⁵²Fe in the f7/2–p3/2 shell model with a Gaussian force, spin 2

⁵²Fe is modelled as six protons and six neutrons outside an inert ⁴⁰Ca core, in the finite basis of the orbits 0f7/2 and 1p3/2 at ε = 0 and 2.1 MeV. They interact only through the force v exp(−r₁₂²/(0.6 b)²), for oscillator orbitals of length b, with v = −72, −48, 0 and 0 MeV in triplet-even, singlet-even, triplet-odd and singlet-odd states. Bound E, the lowest of the 5,241 levels with spin I = 2.

Bounds are rounded outwards (lower ones down, upper ones up). Gaps come from the printed numbers, and each set of other percentages is rounded to sum to 100%, counting any unlisted rest.

Diagonal elements of the interaction V, in MeV:
f7/2–f7/2, J = 0…7: −1.41, −1.14, −0.40, −0.63, −0.21, −0.63, −0.13, −1.36
f7/2–p3/2, J = 2…5: −0.58, −0.66, −0.13, −1.27 (T = 0) and −0.58, −0.03, −0.20, 0 (T = 1)
p3/2–p3/2, J = 0…3: −1.04, −0.96, −0.28, −1.24
Between J = 0 pairs in f7/2, p3/2, V ≈ [−1.41, −0.52; −0.52, −1.04].

Average over all determinants of protons (f7/2)⁶, neutrons (f7/2)⁶. Pair counts times means of the unrounded V, isospin 0 then 1, are 20.25·(−0.9767) + 45.75·(−0.2489) for f7/2–f7/2. With Σε = 0, this centroid, taken without regard to spin, is −31.17.

H is the sum over 66 pairs of V + (ε₁ + ε₂)/11, whose lowest eigenvalues, with their (J, T), are at least −1.674 (0, 1), −1.408 (5, 0), −1.381 (1, 0) and −1.360 (7, 0). So E ≥ 66·(−1.674) ≥ −110.49. By Yang's bound one pair state holds at most 12·14/(2·24) = 7/2 pairs, so filling the multiplets gives E ≥ (21/2)·(−1.674) + (77/2)·(−1.408) + (21/2)·(−1.381) + (13/2)·(−1.360) ≥ −95.13.

Minimizing ⟨H⟩ over two-body density matrices that obey necessary conditions gives a lower bound. Coupled to good angular momentum, the matrix has 30 entries, with ⟨I²⟩ = 6 (which fixes the spin only on average). D, Q and G require ⟨O†O⟩ ≥ 0 for O = aa, a†a† and a†a, and T1 and T2 require ⟨O†O + OO†⟩ ≥ 0 for a†a†a† and a†a†a, in blocks labelled by the rank and isospin of O. Where a row's optimum clearly violates a block not yet imposed, one is named.
conditions | blocks, largest size | E ≥ | gap | violated eigenvalue | time
D | 12, 3 | −100.81 | 1777% | G(1, 1): −3.4 | 30 ms
DQ | 24, 3 | −98.08 | 1704% | G(1, 0): −2.9 | 30 ms
DG | 28, 4 | −38.50 | 98% | Q(5, 0): −0.052 | 40 ms
DQG | 40, 4 | −38.26 | 91% | T2(5/2, 1/2): −0.16 | 40 ms
+T1 | 58, 12 | −37.41 | 68% | T2(9/2, 1/2): −0.086 | 0.1 s
+T2 | 79, 34 | −36.12 | 33% | – | 0.4 s
From above, diagonalization (61,149 states, 8 s) gives −34.88. So −36.12 ≤ E ≤ −34.88 MeV, with the lower bound from the +T2 row, whose own certificate isn't printed. Gaps to that upper bound are shares of 3.71 MeV, the trial state's gain below the centroid.

In the trial state, the DQG certificate's squares make up its gap of 3.38 MeV (G 77%, Q 15%, D 8%). Of its 16 G blocks, these matter most. Listed, from unrounded values, are the lowest eigenvalue at the DQ optimum, the MeV lost if the block is dropped, its squares' value in the trial state, and the main transitions in its leading square.
block | eigenvalue | loss | value | transitions
(0, 1) | −2.31 | 14 | <0.001 | 69% f7/2→f7/2, 31% p3/2→p3/2
(1, 1) | −2.13 | 1.3 | 0.36 | 54% f7/2→f7/2, 46% p3/2→p3/2
(3, 0) | −2.34 | 1.1 | 0.50 | 62% f7/2→f7/2, 32% p3/2→f7/2, 4% p3/2→p3/2
(2, 0) | 0.17 | 0.74 | 0.35 | 79% p3/2→f7/2, 10% f7/2→p3/2, 9% f7/2→f7/2
(5, 0) | −1.55 | 0.50 | 0.35 | 72% f7/2→f7/2, 26% p3/2→f7/2
(3, 1) | −1.71 | 0.27 | 0.45 | 51% p3/2→p3/2, 25% f7/2→f7/2, 22% p3/2→f7/2
(2, 1) | −1.88 | 0.22 | 0.24 | 53% p3/2→f7/2, 25% f7/2→f7/2, 19% p3/2→p3/2
(1, 0) | −2.94 | 0.040 | 0.04 | 99% p3/2→p3/2

The orbits' occupations (uncertified), and the number of pairs in the fullest J = 0 isotriplet:
optimum | f7/2 | p3/2 | pairs
DQ | 8.00 | 4.00 | 24.20
DQG | 10.91 | 1.09 | 3.69
+T1 | 11.30 | 0.70 | 3.78
+T2 | 11.61 | 0.39 | 3.10
diagonalization | 11.71 | 0.29 | 2.54

With ⟨H⟩ ≤ −34.88 added, the last rung proves that the lowest state has, on average, 10.53 to 12.00 nucleons in f7/2 and 0.00 to 1.47 in p3/2.